Two qubits with YY coupling, and one mode with bond coupling

With Pauli matrices X, Y, Z and an untruncated oscillator a, in units of a's quantum,
H = Z₁ + Z₂ − 0.5Y₁Y₂ + a†a + 0.8Y₁Y₂(a + a†).
Bound the ground energy E from below, by sums of squares and by constraints on the ground state's moments.

Bounds are rounded outwards (lower ones down, upper ones up). Gaps and percentages come from the printed numbers, unless stated otherwise.

H is real and commutes with Z₁Z₂ and the relabelling (2 → 1, 1 → 2). A Ritz state with up to 8 quanta gives E ≤ −2.24636057, which is S ≈ 0.185 below the uncoupled level at −2.0616. Dropping the square A†A with A = 0.8Y₁Y₂ + a leaves −0.64 + Z₁ + Z₂ − 0.5Y₁Y₂, so E ≥ −2.7016, a gap of 2.5 S.

Any other squares A†A may be dropped too, if what remains acts on the qubits alone. Letting A combine a, a† and qubit operators of the same symmetry gives −2.2577, closing 98% of that gap. Further terms in A, the best pair first, with the runners-up in brackets:
X₁X₂a and X₁X₂a†: −2.2516, 99% closed (in their place, the pair with Y₁Y₂a would reach about −2.2516 and that with (Z₁a + Z₂a) −2.2577).

Pruned and rounded, such a certificate is H = R + Σ Qᵢⱼvᵢ†vⱼ, with Q positive semidefinite and given by its lower triangle:
v = (Z₁ + Z₂, i(X₁Y₂ + Y₁X₂), Y₁Y₂, a, a†),
Q = [0.025; 0.062, 0.24; 0.107, 0.5, 1.11; −0.045, 0.142, 0.528, 0.907; 0.045, 0.142, 0.272, 0, 0.093].
Expanding reproduces H's terms with oscillators, here up to adjoints and relabelling:
Y₁Y₂a: 0.528 + 0.272 = 0.8
a†a: 0.907 + 0.093 = 1
Z₁a: −0.045 + 0.045 = 0
iX₁Y₂a: −0.142 + 0.142 = 0
What remains is R = −1.733 − 0.248X₁X₂ − 0.252Y₁Y₂ − 0.53Z₁Z₂, whose lowest eigenvalue gives E ≥ −2.267. This short version closes 95% of the first gap.

Allowing every A that is linear in the oscillator is the same as minimizing ⟨H⟩ over moments of degree 2 with all ⟨A†A⟩ ≥ 0, and gives −2.24686. An eigenstate also has ⟨[H, O]⟩ = 0, which that optimum violates. Of the most violated cases, these four gain most, with shares from unrounded bounds:
[H, Y₁Y₂a²] = −1.6a − 2i(X₁Y₂a² + Y₁X₂a²) − 2Y₁Y₂a² has the mean 0.014. Imposed alone, it closes 2.8% of what is left.
[H, X₁X₂a²] = 1.6Z₁Z₂a − 2X₁X₂a² + 2i(X₁Y₂a² + Y₁X₂a²) has the mean −0.014. Imposed alone, it closes 2.8% of what is left.
[H, Z₁a] = 0.8iX₁Y₂ − Z₁a − iX₁Y₂a + 1.6i(X₁Y₂a² + X₁Y₂a†a) has the mean −0.0046. Imposed alone, it closes 1.8% of what is left.
[H, X₁X₂a] = 0.8Z₁Z₂ − X₁X₂a + 2i(X₁Y₂a + Y₁X₂a) has the mean −0.0038. Imposed alone, it closes under 1% of what is left.
A ground state has ⟨O†[H, O]⟩ ≥ 0 as well, since O cannot lower its energy. One case limits the fourth moment:
O = a²: ⟨1.6Y₁Y₂a†²a + 2a†²a²⟩ ≤ 0.

In the table O runs over the products whose commutator fits the degree, and ⟨Oᵢ†[H, Oⱼ]⟩ is a positive matrix.
constraints | moments | lower bound | gap/S | time
degree 2: squares | 21 | −2.24686 | 0.0027 | 10 ms
and [H, O] | 21 | −2.24655 | 0.0010 | 10 ms
and O†[H, O] | 21 | −2.24655 | 0.0010 | 40 ms
degree 4: squares alone | 50 | −2.24686 | 0.0027 | 30 ms
and O†[H, O] for O = a² | 50 | −2.246379 | 1.0e-4 | 30 ms
and [H, O] | 50 | −2.2463697 | 4.9e-5 | 30 ms
and O†[H, O] | 50 | −2.24636060* | 1.6e-7 | 0.1 s
*Proved, but the solver was too inaccurate to tell whether these constraints give more.
Squares of degree 4 alone gain nothing, as their quartic terms cannot cancel. The solver's residuals are bounded with the ground state's ‖aᵏψ‖ ≤ 0.8ᵏ, which follows from taking those powers for O. Maximizing ⟨H⟩ under the last row's constraints gives E ≤ −2.2463605 with no trial state.

With ⟨H⟩ held below the Ritz bound, the sixth row encloses these moments of the equal mixture of ground states:
moment | first row's optimum (uncertified) | proved
⟨Z₁⟩ | −0.871 | [−0.8715, −0.8714]
⟨Y₁Y₂⟩ | 0.388 | [0.3885, 0.3887]
⟨Y₁Y₂a⟩ | −0.280 | [−0.2780, −0.2779]
⟨a²⟩ | 0.224 | [0.2223, 0.2224]
⟨a†a⟩ | 0.137 | [0.1354, 0.1355]